10 + 2 unequal charges on the sphere S³ with the Coulomb repulsion 1/r

12 classical particles lie on the unit sphere in ℝ⁴: 10 of kind A with charge q = 1 and 2 of kind B with charge q = 10. A pair at chord distance r has the energy qq′ times 1/r. Enclose the lowest total energy E₀.

Bounds are rounded outwards (lower ones down, upper ones up). Unless stated otherwise, gaps come from the printed bounds.

With t = x·y = 1 − r²/2, two unit charges have f(t) = 1/(2 − 2t)^(1/2). The zonal polynomials of S³ are P₁ = t, P₂ = (4t² − 1)/3, P₃ = 2t³ − t, P₄ = (16t⁴ − 12t² + 1)/5, … By the addition theorem, Σ_ij z_i z_j P_k(t_ij) ≥ 0 for any weights z.

First take z = q. Then any h = Σ c_k P_k ≤ f with c₁, c₂, … ≥ 0 gives E₀ ≥ [900c₀ − 210h(1)]/2, as Σq = 30 and Σq² = 210. That is the Delsarte–Yudin problem for M = 30/7 ≈ 4.286 equal particles. If their low multipoles vanished, a particle's partners would have Σ t^j = M⟨t^j⟩ − 1, with the uniform average ⟨t^j⟩, that is −1, 0.0714, … The best h of degree m touches f at the nodes t of their Gauss or Radau rule, with weights w, and proves 105 Σ w f. The table uses the unrounded t and w.
m | t (w) | f(t) | lower bound
1 | −7/23 (3.29) | 0.6191 | 213.6

A single h touches f at the same t for all pairs, whatever their charges. Instead give pairs of the kinds a and b their own h_ab = c_ab + Σ G_k[a, b] P_k ≤ f. If the matrices G_k are positive semidefinite, each multipole term T_k = ½ Σ_ij q_i q_j G_k[a_i, a_j] P_k(t_ij) is nonnegative, and E is a constant plus Σ_pairs qq′(f − h_ab) + Σ T_k. A certificate of degree 3, checked in interval arithmetic, is
h_AA = 0.78839 + 0.4999 P₁ + 0.299 P₂ + 0.1545 P₃
h_AB = 0.72389 + 0.2976 P₁ + 0.0583 P₂ − 0.0153 P₃
h_BB = 0.66269 + 0.1772 P₁ + 0.0114 P₂ + 0.0016 P₃
The G_k pass an exact positivity test, with determinants 1.7×10⁻⁵, 9.7×10⁻⁶, 1.3×10⁻⁵. The constant is qq′c_ab for each pair, less ½q² Σ_k G_k[a, a] for each particle:
E₀ ≥ 45 × 0.78839 + 200 × 0.72389 + 100 × 0.66269 − 5 × 0.9534 − 100 × 0.1902 = 222.73755.

Semidefinite programs give the best certificates. The middle columns are the dual optimum's nearest shell with at least 0.05 partners, as t (partners), and are uncertified.
degree | A around A | A around B | B around B | lower bound | seconds
1 | 0.149 (9) | −0.195 (10) | −0.677 (1) | 218.49 | 0.07
2 | 0.371 (7.63) | −0.199 (10) | −0.677 (1) | 221.18 | 0.1
3 | 0.479 (5.84) | −0.146 (9.65) | −0.705 (1) | 222.754 | 0.1
4 | 0.542 (4.61) | −0.126 (9.68) | −0.744 (1) | 223.232 | 0.2
7 | 0.538 (4.54) | −0.109 (9.32) | −0.737 (1) | 223.309 | 0.3
14 | 0.538 (4.54) | −0.109 (9.32) | −0.737 (1) | 223.309 | 0.6

The best of 800 numerical descents has its nearest pairs in these ranges (up to four in a row).
pairs | t (partners) | energy of all such pairs
A around A | 0.62 to 0.58 (2), 0.52 to 0.42 (2.4), 0.14 (0.8), −0.09 (0.8) | 37.5669
A around B | −0.02 to −0.1 (8), −0.53 to −0.54 (2) | 132.0532
B around B | −0.71 (1) | 54.0133
So 223.309 ≤ E₀ ≤ 223.634. Relative to the correlation energy (the 69.21 saved over random positions), the gap is 14% with a single h of degree 1, and with matrices 7.4% at degree 1, 3.5% at 2, 1.3% at 3, 0.58% at 4, 0.47% at 7 and 0.47% at 14.

From unrounded values, the last gap comes from T₄ (40%), f − h on AB pairs (19%), f − h on AA pairs (19%), T₅ (12%) and other terms, each no larger (10% in all). In the degree-14 certificate, the top eigenvectors of G₁, G₂, …, times the charges, weight a B 5.83, 1.92, −0.98, −1.8, 0.64 times as much as an A, against the charge ratio 10.